Certified correlations of the spin-(3/2, 1) Heisenberg sawtooth chain

Each cell n ∈ ℤ has spins aₙ and bₙ of lengths 3/2 and 1 (ħ = 1), and

H = Σₙ [aₙ·bₙ + bₙ·aₙ₊₁ − 0.5 aₙ·aₙ₊₁].

Bound the mean of O = (aₙ·bₙ)², averaged over n, in every ground state, and then other correlations.

Bounds are rounded outwards (lower ones down, upper ones up). Widths come from the printed bounds.

The spectrum of O runs from 1 to 6.25. A matrix-product state of bond dimension χ = 48 has energy at most U = −4.8716 per cell. A ground state of H is a trial state for H + tΣₙO, so if that operator's energy is at least L(t), then t⟨O⟩ ≥ L(t) − U.

For t = 0.5, that operator is the sum of the translates of

K = a₁·b₁ + b₁·a₂ − 0.5 a₁·a₂ + 0.5 (a₁·b₁)².

For total spin 2, with a₁ + b₁ of length ½, 3/2 or 5/2, the matrix is [[−1/2, 3√10/4, 0], [3√10/4, −17/40, 9√14/20], [0, 9√14/20, 23/10]]. The lowest sectors of K begin at −1.380 for total spin 1, −3.107 for 2 and (15 − √1537)/16 ≈ −1.513 for 3. The lowest is a root of 32λ³ − 44λ² − 332λ + 353. So ⟨O⟩ ≥ (−3.107 + 4.8716)/0.5 ≥ 3.529.

For t = −0.5, take

K = −0.05 a₁·b₁ + 1.05 a₂·b₂ − 0.05 b₁·a₂ + 1.05 b₂·a₃ − 0.95 a₁·a₂ + 0.45 a₂·a₃ − 0.15 (a₁·b₁)² − 0.35 (a₂·b₂)².

The lowest sectors of K begin at −7.408 for total spin 3/2, −7.4732 for 5/2, −7.323 for 7/2 and −7.370 for 9/2. So ⟨O⟩ ≤ (−7.474 + 4.8716)/(−0.5) ≤ 5.205.

Averaged over translations, any state's density matrix on the consecutive sites a₁, b₁, a₂, b₂, a₃, b₃ (written a₁…b₃) has equal marginals on its first and last four spins. Minimizing the energy over all such matrices, at round values of t picked with hindsight from the optimization below, gives:

t | L(t) | ⟨O⟩
−1 | −10.231 | ≤ 5.360
−0.5 | −7.449 | ≤ 5.155
−0.2 | −5.9044 | ≤ 5.164
0.1 | −4.5104 | ≥ 3.612
0.2 | −4.0876 | ≥ 3.920
0.5 | −2.958 | ≥ 3.827

With t optimized for each side, and shown rounded, the interval closes as follows. Each row rests on separate certificates, which are not printed. Widths are fractions of the operator's spectral range.

best cluster tried of each length, by L(0) | L(0) | best t (lower, upper) | ⟨O⟩ | width | time
a₁b₁a₂ | −5.12501 | 0.4114, −0.651 | 3.546 to 5.640 | 40% | 0.4 s
a₁…b₂ | −5.12501 | 0.438, −0.7088 | 3.584 to 5.553 | 38% | 0.07 s
a₁…a₃ | −4.988 | 0.292, −0.3823 | 3.894 to 5.164 | 24% | 0.2 s
a₁…b₃ | −4.956 | 0.271, −0.318 | 3.949 to 5.111 | 22% | 0.5 s

Without any U, a₁…b₃ allows 1 to 6.25; with U = −4.12499 (χ = 1), 2.617 to 6.012; with U = −4.763 (χ = 2), 3.629 to 5.371; with U = −4.846 (χ = 4), 3.861 to 5.185.

The same method bounds other means. The last two columns, from the density matrix that gives L(0) and from the trial state, are uncertified.

operator | spectral range | proved on a₁…b₃ | width | at L(0) | trial state
aₙ·bₙ | 4 | −2.145 to −1.681 | 12% | −1.939 | −1.919
aₙ·aₙ₊₁ | 6 | 1.965 to 2.243 | 4.6% | 2.153 | 2.069
(aₙ·bₙ)² | 5.25 | 3.949 to 5.111 | 22% | 4.553 | 4.499
bₙ·bₙ₊₁ | 3 | 0.805 to 0.995 | 6.3% | 0.936 | 0.881
aₙ·bₙ₊₁ | 4 | −1.737 to −1.070 | 17% | −1.461 | −1.262
aₙ·aₙ₊₂ | 6 | 1.598 to 2.243 | 11% | 2.153 | 1.800
bₙ·bₙ₊₂ | 3 | 0.437 to 0.995 | 19% | 0.936 | 0.709

These averages over n have consequences. The spins aₙ and bₙ are entangled for at least some n, as −1.681 < −1.5, the limit for separable states.